Ranking 4 shapes of H₈⁷⁺

Shape I: Sites 1–8 are fixed at (0,0,0), (0,1,0), (1,0,1), (1,1,0), (1,1,1), (1,2,0), (2,1,1) and (2,2,1), in units of 1.4.
Shape II: Sites 1–8 are fixed at (0,0,1), (0,1,0), (0,1,1), (0,2,0), (1,1,1), (1,2,0), (1,2,1) and (2,2,1), in units of 1.4.
Shape III: Sites 1–8 are fixed at (0,0,1), (0,1,1), (1,0,0), (1,0,1), (1,1,0), (1,1,1), (2,0,1) and (2,1,1), in units of 1.4.
Shape IV: Sites 1–8 are fixed at (0,0,0), (0,0,1), (0,1,1), (1,0,0), (1,1,0), (1,1,1), (1,2,0) and (2,1,1), in units of 1.4.
Each site holds a proton. An electron in ℝ³ has H = −½Δ − Σ Zᵢ/rᵢ in atomic units, Zᵢ being the 8 charges and rᵢ its distances to them. How do I, II, III and IV rank by the ground energy E, and by E + U with the nuclear repulsion U?

Bounds are rounded outwards (lower ones down, upper ones up). Differences and the percentage come from the printed bounds.

First, each one's point group, its repulsion, and the upper bound from an atomic orbital exp(−Zᵢrᵢ) on the best site:
I (Ci): U = 7/1.4 + 10/√3.92 + 4/√5.88 + 4/√9.8 + 2/√11.76 + 1/4.2 is in [13.799395, 13.799396]. Site 4 feels the potential 3/1.4 + 3/1.98 + 1/2.42 ≈ 4.07, and gives E ≤ −4.16.
II (Cs): U = 8/1.4 + 10/√3.92 + 3/√5.88 + 4/√9.8 + 2/√11.76 + 1/√15.68 is in [14.115730, 14.115731]. Site 5 feels the potential 2/1.4 + 4/1.98 + 1/2.42 ≈ 3.86, and gives E ≤ −4.02.
III (C₂v): U = 10/1.4 + 10/√3.92 + 4/√5.88 + 2/2.8 + 2/√9.8 is in [15.196354, 15.196355]. Site 4 feels the potential 4/1.4 + 3/1.98 ≈ 4.37, and gives E ≤ −4.36.
IV (C₂): U = 8/1.4 + 8/√3.92 + 6/√5.88 + 2/2.8 + 2/√9.8 + 2/√11.76 is in [14.165628, 14.165629]. Site 5 feels the potential 3/1.4 + 3/1.98 + 1/2.42 ≈ 4.07, and gives E ≤ −4.16.

By Lieb's monotonicity theorem, E can't fall if none of the 28 distances shrinks.
E(III) ≤ E(I): sending III's sites 1–8 to I's 1, 2, 3, 5, 6, 4, 7, 8 stretches R₁₄ from 1.4 to 2.42, R₁₅ from 2.42 to 3.13, R₁₇ from 2.8 to 3.43, R₁₈ from 3.13 to 4.2, R₂₈ from 2.8 to 3.43, R₃₅ from 1.4 to 3.13 and 2 more.

Write E = −k²/2. Relative to −½Δ + k²/2, each k/rᵢ has the eigenvalue 1/n on the nth shell of Sturmians (hydrogen orbitals with exponent k) about its site. Raising these to 1/(N+1) past shell N can only strengthen the attraction, and dropping them only weaken it, so finite matrices enclose E (Birman–Schwinger). The table has these enclosures, and how many of the 6 pairs they order.
N | I | II | III | IV | by E | by E+U | time
2 | [−5.99, −2.83] | [−6.01, −2.90] | [−6.11, −3.17] | [−6.00, −2.91] | 0 | 0 | 90 ms
4 | [−4.82, −4.35] | [−4.87, −4.40] | [−5.17, −4.87] | [−4.89, −4.49] | 1 | 3 | 0.1 s
6 | [−4.759, −4.710] | [−4.797, −4.736] | [−5.135, −5.103] | [−4.837, −4.796] | 4 | 5 | 0.3 s
9 | [−4.748, −4.735] | [−4.786, −4.772] | [−5.1261, −5.1161] | [−4.827, −4.815] | 6 | 5 | 4.0 s

N = 9 leaves open II/IV in E + U. The ground state is invariant under its point group, and the same shells give a floor ρ under the second invariant level. So an invariant Gaussian trial function with variance σ² has Temple's E ≥ ⟨H⟩ − σ²/(ρ − ⟨H⟩).
II: 503 functions (47 s) give E ≤ ⟨H⟩ ≤ −4.7807433 and σ² ≤ 5.93×10⁻⁵; with ρ = −3.88, E(II) ≥ −4.7807433 − 5.93×10⁻⁵/0.9007433 ≥ −4.780810.
IV: 452 functions (37 s) give E ≤ ⟨H⟩ ≤ −4.8228419 and σ² ≤ 5.19×10⁻⁵; with ρ = −4.01, E(IV) ≥ −4.8228419 − 5.19×10⁻⁵/0.8128419 ≥ −4.822906.

With the best bounds above, the differences in E are IV − III in [0.293, 0.304], II − IV in [0.04203, 0.04217] and I − II in [0.032, 0.046]. So III < IV < II < I. The widest enclosure is 3.5% of the least difference between III and I, 0.3681. The single orbitals wrongly put I below II. The differences in E + U are II − I in [0.270, 0.284], IV − II in [0.00773, 0.00787] and III − IV in [0.727, 0.738]. So I < II < IV < III.